Density-matrix conditions for a seven-site cluster with eight bonds in the attractive Hubbard model

The seven sites have one orbital each, and the eight bonds are 1–2–3–4, 1–7, 2–4, 2–7, 3–5 and 3–6. The Hamiltonian is H = −t Σ hᵢⱼ + U Σ nᵢ↑nᵢ↓, where hᵢⱼ = Σσ (c†ᵢσ cⱼσ + h.c.) hops along a bond. Here t = 1 and U = −6, so energies are in units of t.

We bound E₀, the lowest energy of this finite lattice model with four electrons and any spin, by minimizing ⟨H⟩ under conditions that every two-electron density matrix obeys. The dual solutions are verified in interval arithmetic.

Bounds are rounded outwards (lower ones down, upper ones up). Gaps, gains and their percentages come from the printed numbers, and those marked ≤ are rounded up.

The one-electron levels are −2.709, −1.414, −0.194, 0, 1, 1.414 and 1.903, so four free electrons close a shell below a gap of 1.220. The best determinant found gives E₀ ≤ −14.1920 and a Lanczos vector of spin 0 over 441 determinants gives E₀ ≤ −15.1292, a correlation energy of 0.9372.

Averaged over spin rotations and the four permutations of the sites that preserve H, the one- and two-electron density matrices have 287 distinct entries, which fix ⟨H⟩ and are tied by ⟨Σnᵢ⟩ = 4 and ⟨c†c(Σnᵢ − 4)⟩ = 0. Condition D asks for ⟨A†A⟩ ≥ 0 for every combination A of products cc, which gives blocks of 28 singlet and 21 triplet pairs. Alone, it lets all 6 electron pairs take the ground state of two electrons with the one-body terms divided by 3. That energy is at least −6.2394 for a singlet and −1.3745 for a triplet, so E₀ ≥ 6×(−6.2394) = −37.4364. This puts 2.09 electrons in one orbital.

Q does the same for c†c†, and G for c†c less a constant, with 49 charge and 49 spin operators. T1 and T2 ask for ⟨A†A + AA†⟩ ≥ 0 with A made of ccc or of c†cc, in which three-electron terms cancel; T2 has 343 spin-½ and 147 spin-3/2 operators. Symmetry splits the blocks further.

conditions | largest block | seconds | E₀ ≥ | gap/correlation energy
DQ | 17 | 0.06 | −37.220 | 2357%
DG | 27 | 0.1 | −15.252 | 13%
DQG | 27 | 0.1 | −15.2511 | 13%
DQG + T1 | 50 | 0.2 | −15.2357 | 11%
DQG + T2 terms within a bond | 38 | 0.2 | −15.2406 | 12%
DQG + T2 terms on any two sites | 71 | 0.3 | −15.1725 | 4.6%
DQG + T1 + T2 | 155 | 2.5 | −15.1380 | 0.94%

The optima found violate the missing conditions by these lowest eigenvalues, for A with a unit vector of coefficients over distinct products of spin orbitals.

optimum | Q (singlet, triplet) | G (charge, spin) | T1 (spin ½, 3/2) | T2 (spin ½, 3/2)
D | −0.58, −0.58 | −1.5, −2.1 | −0.76, −0.76 | −2.1, −2.1
DQ | imposed | −0.92, −1.2 | −0.30, −0.24 | −1.2, −1.2
DG | ≥ 0, ≥ 0 | imposed | −0.043, ≥ 0 | −0.057, −0.032
DQG | imposed | imposed | −0.043, ≥ 0 | −0.057, −0.032
DQG + T1 | imposed | imposed | imposed | −0.027, −0.017

A most violated T2 operator at the DQG optimum has 2%, 53% and 45% of its weight on one, two and three sites. Of the 0.1131 that T1 and T2 gain together, T1 alone brings 14% and T2 within bonds 9%. Taking one block out of DQG lowers its unrounded bound by 21.632 for G's spin block, 0.045 for D's singlets, 0.022 for G's charge block and 0.007 for D's triplets, and by under 0.001 for Q's singlets or Q's triplets. Some of the uncertified optimal moments compare with the symmetry-averaged trial state's as follows.

moment | DQ | DQG | all five | trial state
⟨n₁⟩ | 0.577 | 0.707 | 0.722 | 0.730
⟨n₂⟩ | 0.849 | 0.716 | 0.664 | 0.657
⟨n₃⟩ | 0.769 | 1.177 | 1.253 | 1.267
⟨n₄⟩ | 0.586 | 0.334 | 0.304 | 0.300
⟨n₅⟩ | 0.322 | 0.179 | 0.168 | 0.158
⟨n₁↑n₁↓⟩ | 0.843 | 0.287 | 0.291 | 0.294
⟨n₂↑n₂↓⟩ | 1.225 | 0.268 | 0.236 | 0.233
⟨n₃↑n₃↓⟩ | 1.113 | 0.497 | 0.531 | 0.538
⟨n₄↑n₄↓⟩ | 0.854 | 0.117 | 0.102 | 0.100
⟨n₅↑n₅↓⟩ | 0.474 | 0.065 | 0.058 | 0.053
⟨h₁₂⟩ | 0.305 | 0.796 | 0.809 | 0.809
⟨h₁₇⟩ | 0.266 | 0.919 | 0.951 | 0.964
⟨h₂₃⟩ | 0.350 | 0.691 | 0.630 | 0.627
⟨h₂₄⟩ | 0.320 | 0.521 | 0.460 | 0.449
⟨h₃₄⟩ | 0.302 | 0.819 | 0.829 | 0.834
⟨S₁·S₂⟩ | −0.017 | −0.040 | −0.044 | −0.044
⟨S₁·S₇⟩ | −0.016 | −0.051 | −0.054 | −0.055
⟨S₂·S₃⟩ | −0.020 | −0.030 | −0.031 | −0.031
⟨S₂·S₄⟩ | −0.019 | −0.020 | −0.020 | −0.020
natural occupation 1 | 1.173 | 1.739 | 1.740 | 1.744
natural occupation 2 | 0.768 | 1.463 | 1.513 | 1.527
natural occupation 3 | 0.547 | 0.247 | 0.246 | 0.248
natural occupation 4 | 0.475 | 0.241 | 0.229 | 0.226

As the electron number N varies, the first three rungs give these lower bounds.

N | best determinant | trial spin | E₀ ≤ | DQ | DG | DQG | last gap/correlation energy
2 | −7.55332 | 0 | −8.13002 | −8.13003 | −8.13003 | −8.13003 | ≤0.01%
3 | −9.608 | 1/2 | −10.281 | −19.557 | −11.572 | −11.572 | 192%
4 | −14.1920 | 0 | −15.1292 | −37.220 | −15.252 | −15.2511 | 13%
5 | −15.550 | 1/2 | −16.619 | −61.019 | −18.477 | −18.456 | 172%
6 | −20.170 | 0 | −21.196 | −90.811 | −21.579 | −21.530 | 33%